A ground-state bootstrap for a spin-½ chain with XIZ, ZIX, XYY, YYX and Z terms

Each site n ∈ ℤ has a spin ½, with Pauli matrices Xₙ, Yₙ, Zₙ, and

H = Σₙ [XₙZₙ₊₂ + ZₙXₙ₊₂ + XₙYₙ₊₁Yₙ₊₂ + YₙYₙ₊₁Xₙ₊₂ + 1.5 Zₙ].

Without a trial state, bound ⟨ZₙXₙ₊₂⟩ and the energy per site, e, in every translation-invariant ground state.

Bounds are rounded outwards (lower ones down, upper ones up). Widths and percentages come from the printed bounds.

A ground state is stationary and no local operator A can lower its energy, so ⟨[H, A]⟩ = 0 and ⟨A†[H, A]⟩ ≥ 0. Here

[H, Xₙ] = 2i(1.5Yₙ + Xₙ₋₂Yₙ + YₙXₙ₊₂ − Xₙ₋₂Yₙ₋₁Zₙ − Xₙ₋₁ZₙYₙ₊₁ − Yₙ₋₁ZₙXₙ₊₁ − ZₙYₙ₊₁Xₙ₊₂),
[H, Yₙ] = 2i(−1.5Xₙ − Xₙ₋₂Xₙ + Zₙ₋₂Zₙ − XₙXₙ₊₂ + ZₙZₙ₊₂ + Yₙ₋₂Yₙ₋₁Zₙ + ZₙYₙ₊₁Yₙ₊₂),
[H, Zₙ] = 2i(−Zₙ₋₂Yₙ − YₙZₙ₊₂ + Xₙ₋₂Yₙ₋₁Xₙ − Yₙ₋₂Yₙ₋₁Yₙ + Xₙ₋₁XₙYₙ₊₁ + Yₙ₋₁XₙXₙ₊₁ + XₙYₙ₊₁Xₙ₊₂ − YₙYₙ₊₁Yₙ₊₂).

A semidefinite program over locally translation-invariant density matrices on four spins gives only ⟨ZₙXₙ₊₂⟩ ≥ −1. Each line adds one equation, or the real part of one inequality, rescaled and with its strings translated to the origin. It was picked for its gain and brevity, from up to 12 violated ones tried at that step. Its value at the previous optimum and the program's new bound follow. Any last steps that gained almost nothing are left out.
- A = X₁Y₂: ⟨3X₁X₂ + 2X₁Z₂ − 3Y₁Y₂ + 2Z₁X₃ + 2X₁X₂X₃ − 2Y₁Y₂X₃ − 2Z₁X₂Z₃ + 2X₁X₂X₄ − 2X₁Z₂Z₄ − 2X₁Y₃Y₄ + 2X₁Y₂Z₃Y₄ − 2X₁Z₂Y₃Y₄⟩ = 0 (was −2.00), and still ⟨ZₙXₙ₊₂⟩ ≥ −1.
- A = Z₁Y₂: ⟨2X₁X₂ − 3Z₁X₂ + 2X₁X₃ − 2Y₁Y₃ − 2X₁Z₂X₃ − 2Y₁Y₂Z₃ + 2Z₁Z₂Z₃ − 2Z₁X₂X₄ + 2Z₁Z₂Z₄ − 2Z₁Y₃Y₄ + 2X₁Y₂X₃Y₄ − 2Y₁Y₂Y₃Y₄ + 2Z₁Z₂Y₃Y₄⟩ = 0 (was 2.00), and now ⟨ZₙXₙ₊₂⟩ ≥ −0.976.
- A = Y₁X₂: ⟨3X₁X₂ − 3Y₁Y₂ + 2Z₁X₂ + 2X₁Z₃ + 2X₁X₂X₃ − 2X₁Y₂Y₃ − 2Z₁X₂Z₃ − 2Y₁Y₂X₄ + 2X₁X₃X₄ − 2Z₁Z₃X₄ − 2Y₁Y₂Z₃X₄ + 2Y₁Z₂Y₃X₄⟩ = 0 (was −0.73), and now ⟨ZₙXₙ₊₂⟩ ≥ −0.966.

Starting afresh from ⟨ZₙXₙ₊₂⟩ ≤ 1:
- A = X₁X₂ − iY₁X₂: ⟨4X₁ + 6Z₁ + 3Z₁Z₂ + 5X₁Z₃ + 5Z₁X₃ + 3X₁Y₂Y₃ + 2X₁Z₂Z₃ + 5Y₁Y₂X₃ + 2Z₁Z₂X₄ + 2Z₁Y₂Y₃X₄⟩ ≤ −3 (was 5.00), and now ⟨ZₙXₙ₊₂⟩ ≤ 0.769.
- A = X₁ − 2iY₁: ⟨16X₁ + 15Z₁ + 18X₁Z₃ + 18Z₁X₃ + 12X₁Y₂Y₃ + 12Y₁Y₂X₃⟩ ≤ −12 (was −6.44), and now ⟨ZₙXₙ₊₂⟩ ≤ 0.623.
- A = X₁Y₂: ⟨3X₁X₂ + 2X₁Z₂ − 3Y₁Y₂ + 2Z₁X₃ + 2X₁X₂X₃ − 2Y₁Y₂X₃ − 2Z₁X₂Z₃ + 2X₁X₂X₄ − 2X₁Z₂Z₄ − 2X₁Y₃Y₄ + 2X₁Y₂Z₃Y₄ − 2X₁Z₂Y₃Y₄⟩ = 0 (was 2.28), and now ⟨ZₙXₙ₊₂⟩ ≤ 0.529.
- A = Y₁X₂: ⟨3X₁X₂ − 3Y₁Y₂ + 2Z₁X₂ + 2X₁Z₃ + 2X₁X₂X₃ − 2X₁Y₂Y₃ − 2Z₁X₂Z₃ − 2Y₁Y₂X₄ + 2X₁X₃X₄ − 2Z₁Z₃X₄ − 2Y₁Y₂Z₃X₄ + 2Y₁Z₂Y₃X₄⟩ = 0 (was −1.67), and now ⟨ZₙXₙ₊₂⟩ ≤ 0.515.

Starting afresh from e ≤ 2.758:
- A = X₁Y₂: ⟨3Z₁ + 3X₁Z₃ + 3Z₁X₃ + 3X₁Y₂Y₃ + Y₁Y₂X₃⟩ ≤ 0 (was 6.97), and now e ≤ 0.592.
- A = 3X₁X₂ − iY₁X₂: ⟨12X₁ + 30Z₁ + 9Z₁Z₂ + 21X₁Z₃ + 21Z₁X₃ + 19X₁Y₂Y₃ + 6X₁Z₂Z₃ + 21Y₁Y₂X₃ + 6Z₁Z₂X₄ + 6Z₁Y₂Y₃X₄⟩ ≤ −9 (was 15.78), and now e ≤ 0.228.
- A = 2X₂ − iY₁Z₂: ⟨16X₁ − 15Z₁ − 14X₁Z₃ − 14Z₁X₃ − 20X₁Y₂Y₃ − 24Y₁Y₂X₃ + 8Y₁Y₃X₄⟩ ≥ 0 (was −17.13), and now e ≤ 0.123.

The state may be averaged over complex conjugation and over the Pauli strings that commute with H, which settles many equations. With the remaining ones that fit the window (for single strings A within it), and the inequalities of all A on k adjacent spins, the bounds are as follows. Widths are those of e, relative to the estimate |e| ≈ 2.49074 from the trial state below.

spins | k | equations | ⟨ZₙXₙ₊₂⟩ | e | width / |e| | time
3 | 1 | 1 | −1 to 0.809 | −3.112 to 0.059 | 127% | 0.08 s
4 | 2 | 5 | −0.960 to 0.382 | −2.819 to −0.412 | 97% | 0.1 s
5 | 3 | 22 | −0.555 to −0.047 | −2.5093 to −1.102 | 57% | 2 s
6 | 3 | 92 | −0.521 to −0.098 | −2.500 to −1.157 | 54% | 29 s

A matrix-product state of bond dimension 32 has ⟨ZₙXₙ₊₂⟩ = −0.4859 and proves e ≤ −2.49074. On five spins:

conditions | ⟨ZₙXₙ₊₂⟩
equations only | −0.673 to 0.674
equations, k = 1 | −0.661 to 0.333
equations, k = 2 | −0.650 to 0.268
equations, k = 3 | −0.555 to −0.047
e ≤ −2.49074 only | −0.564 to −0.436
equations, k = 3, e ≤ −2.49074 | −0.523 to −0.469

The interval from commutators, of width 0.508, is 4.0 times wider than the one from the trial energy, of width 0.128. On five spins positivity alone gives e ≥ −2.5109, and commutators raise that to −2.5093, closing about 8% of its gap to −2.49074. Without a trial state, the best bounds are −0.521 ≤ ⟨ZₙXₙ₊₂⟩ ≤ −0.098 and −2.500 ≤ e ≤ −1.157. They come from the first table's row for six spins. The programs' certificates are not printed.